Bounds on Li₂H₂⁶⁺ (square, R = 1.25 bohr) carried over from other molecules

Two electrons move in the continuum around fixed nuclei: Li(1), Li(2), H(1) and H(2) go round a square of side R, where R = 1.25. In atomic units Ĥ = h₁ + h₂ + 1/r₁₂, with h = −∇²/2 − 3/r_Li(1) − 3/r_Li(2) − 1/r_H(1) − 1/r_H(2). Energies omit the nuclear repulsion, 1/1.25 + 2·3/1.25 + 9/1.25 + 2·3/1.768 ≈ 16.194. The point group is C2v, with Li(1) at (0, 0.63, 0.31), Li(2) at (0, −0.63, 0.31), H(1) at (0, −0.63, −0.94) and H(2) at (0, 0.63, −0.94). How well do certified results for other charges and sizes bound the energy E of its lowest singlet and triplet, with no new integral?

Bounds are rounded outwards (lower ones down, upper ones up), with L/κ and its weighted sum rounded down and the cost of missing charge up. Percentages come from the printed numbers.

Let another molecule have the certified lower bound L, and fit on some of these centres when enlarged κ times. Scaling gives κT − ΣZ/r + 1/r₁₂ ≥ L/κ with its charges Z, where T is the kinetic energy. Averaging over equivalent placings shares those charges out. From a library of solved molecules of comparable charge and size, a linear program picks some, with weights w that use no more repulsion than Ĥ has (Σw ≤ 1), and leave a share t = 1 − Σwκ ≥ 0 of T. If charges totalling z are missing once w is rounded down, they and tT are bounded like a hydrogenic atom, which costs z²/t for singlets and 5z²/(8t) for triplets. Then E is at least Σ wL/κ less that cost. Each row names a molecule, its charges and the centres that it is put on, and κ is the first two centres' distance here over that in the molecule (rounded up if irrational). The linear program is run with molecules of up to two, three and then four centres, and a run is left out if it closes under a tenth of the remaining gap to the direct upper bound below.

singlets of diatomics | L | κ | Z at Li(1) | Z at H(1) | L/κ | w
Li₂⁴⁺ (3, 3) on Li(1), Li(2) | −11.539 | 1.25/2 = 0.625 | 3 | 0 | −18.463 | 0.246
Li₂⁴⁺ (3, 3) on Li(1), H(1) | −11.539 | 1.767767/2 ≈ 0.88389 | 1.5 | 1.5 | −13.055 | 0.336
B₂⁸⁺ (5, 5) on Li(1), Li(2) | −34.558 | 1.25/1 = 1.25 | 5 | 0 | −27.647 | 0.252
C₂¹⁰⁺ (6, 6) on Li(1), H(1) | −44.857 | 1.767767/1.25 ≈ 1.41422 | 3 | 3 | −31.719 | 0.165
weighted sum |  | 0.99908334 | 2.997 | 0.999 | −21.1291 | 0.999

With z = 2·0.003 + 2·0.001 and t = 0.00091666, E ≥ −21.1291 − 0.0699 = −21.1990.

singlets of up to three centres | L | κ | Z at Li(1) | Z at H(1) | L/κ | w
He₃⁴⁺ (2, 2, 2) on Li(1), Li(2), H(1) | −7.594 | 1.25/2 = 0.625 | 2 | 1 | −12.151 | 0.433
Li₃⁷⁺ (3, 3, 3) on Li(1), Li(2), H(1) | −16.408 | 1.25/1.5 = 5/6 | 3 | 1.5 | −19.690 | 0.133
Be₂Li⁹⁺ (4, 4, 3) on Li(1), Li(2), H(1) | −33.353 | 1.25/0.8 = 1.5625 | 4 | 1.5 | −21.346 | 0.244
Be₂⁶⁺ (4, 4) on Li(1), Li(2) | −23.854 | 1.25/1 = 1.25 | 4 | 0 | −19.084 | 0.188
weighted sum |  | 4789/4800 | 2.993 | 0.9985 | −16.6764 | 0.998

With z = 2·0.007 + 2·0.0015 and t = 11/4800, E ≥ −16.6764 − 0.1262 = −16.8026. From above, the library's best singlet trial function for this shape, that of He₂H₂⁴⁺ (2, 2, 1, 1) on Li(1), Li(2), H(1), H(2), with κ = 5/6, has T ≤ 3.370, 1/r₁₂ ≤ 0.846 and Σ1/r ≥ 2.593 at Li(1)/Li(2) and 1.304 at H(1)/H(2), so E ≤ 3.370/(5/6)² + (0.846 − 6·2.593 − 2·1.304)/(5/6) ≤ −15.931.

triplets of diatomics | L | κ | Z at Li(1) | Z at H(1) | L/κ | w
Li₂⁴⁺ (3, 3) on Li(1), Li(2) | −11.508 | 1.25/2 = 0.625 | 3 | 0 | −18.413 | 0.033
BeLi⁵⁺ (4, 3) on Li(1), H(1) | −15.518 | 1.767767/2 ≈ 0.88389 | 2 | 1.5 | −17.557 | 0.633
B₂⁸⁺ (5, 5) on Li(1), Li(2) | −34.001 | 1.25/1 = 1.25 | 5 | 0 | −27.201 | 0.316
C₂¹⁰⁺ (6, 6) on Li(1), H(1) | −44.837 | 1.767767/1.25 ≈ 1.41422 | 3 | 3 | −31.705 | 0.016
weighted sum |  | 0.99775489 | 2.993 | 0.9975 | −20.8241 | 0.998

With z = 2·0.007 + 2·0.0025 and t = 0.00224511, E ≥ −20.8241 − 0.1005 = −20.9246.

triplets of up to three centres | L | κ | Z at Li(1) | Z at H(1) | L/κ | w
He₃⁴⁺ (2, 2, 2) on Li(1), Li(2), H(1) | −7.376 | 1.25/2 = 0.625 | 2 | 1 | −11.802 | 0.433
Li₃⁷⁺ (3, 3, 3) on Li(1), Li(2), H(1) | −16.009 | 1.25/1.5 = 5/6 | 3 | 1.5 | −19.211 | 0.133
Be₂Li⁹⁺ (4, 4, 3) on Li(1), Li(2), H(1) | −30.869 | 1.25/0.8 = 1.5625 | 4 | 1.5 | −19.757 | 0.244
Be₂⁶⁺ (4, 4) on Li(1), Li(2) | −22.842 | 1.25/1 = 1.25 | 4 | 0 | −18.274 | 0.188
weighted sum |  | 4789/4800 | 2.993 | 0.9985 | −15.9216 | 0.998

With z = 2·0.007 + 2·0.0015 and t = 11/4800, E ≥ −15.9216 − 0.0789 = −16.0005. From above, the library's best triplet trial function for this shape, that of He₂H₂⁴⁺ (2, 2, 1, 1) on Li(1), Li(2), H(1), H(2), with κ = 5/6, has T ≤ 4.517, 1/r₁₂ ≤ 0.620 and Σ1/r ≥ 2.702 at Li(1)/Li(2) and 1.250 at H(1)/H(2), so E ≤ 4.517/(5/6)² + (0.620 − 6·2.702 − 2·1.250)/(5/6) ≤ −15.205.

Solving this system directly shows the losses. In brackets is each bound's distance from the direct upper bound, relative to the ionization energy (the ion's ground energy, from a separate trial function, less this level's upper bound: −8.791 + 16.333 = 7.542 for ¹A₁, −8.791 + 15.637 = 6.846 for ³B₂):

spin | direct enclosure | direct, without electron repulsion | carried lower bounds | carried upper bound
singlet | [−16.3335279, −16.3334983] | −17.588 (17%) | −21.1990 (65%), −16.8026 (6.2%) | −15.931 (5.3%)
triplet | [−15.6375389, −15.6375259] | −16.460 (12%) | −20.9246 (77%), −16.0005 (5.3%) | −15.205 (6.3%)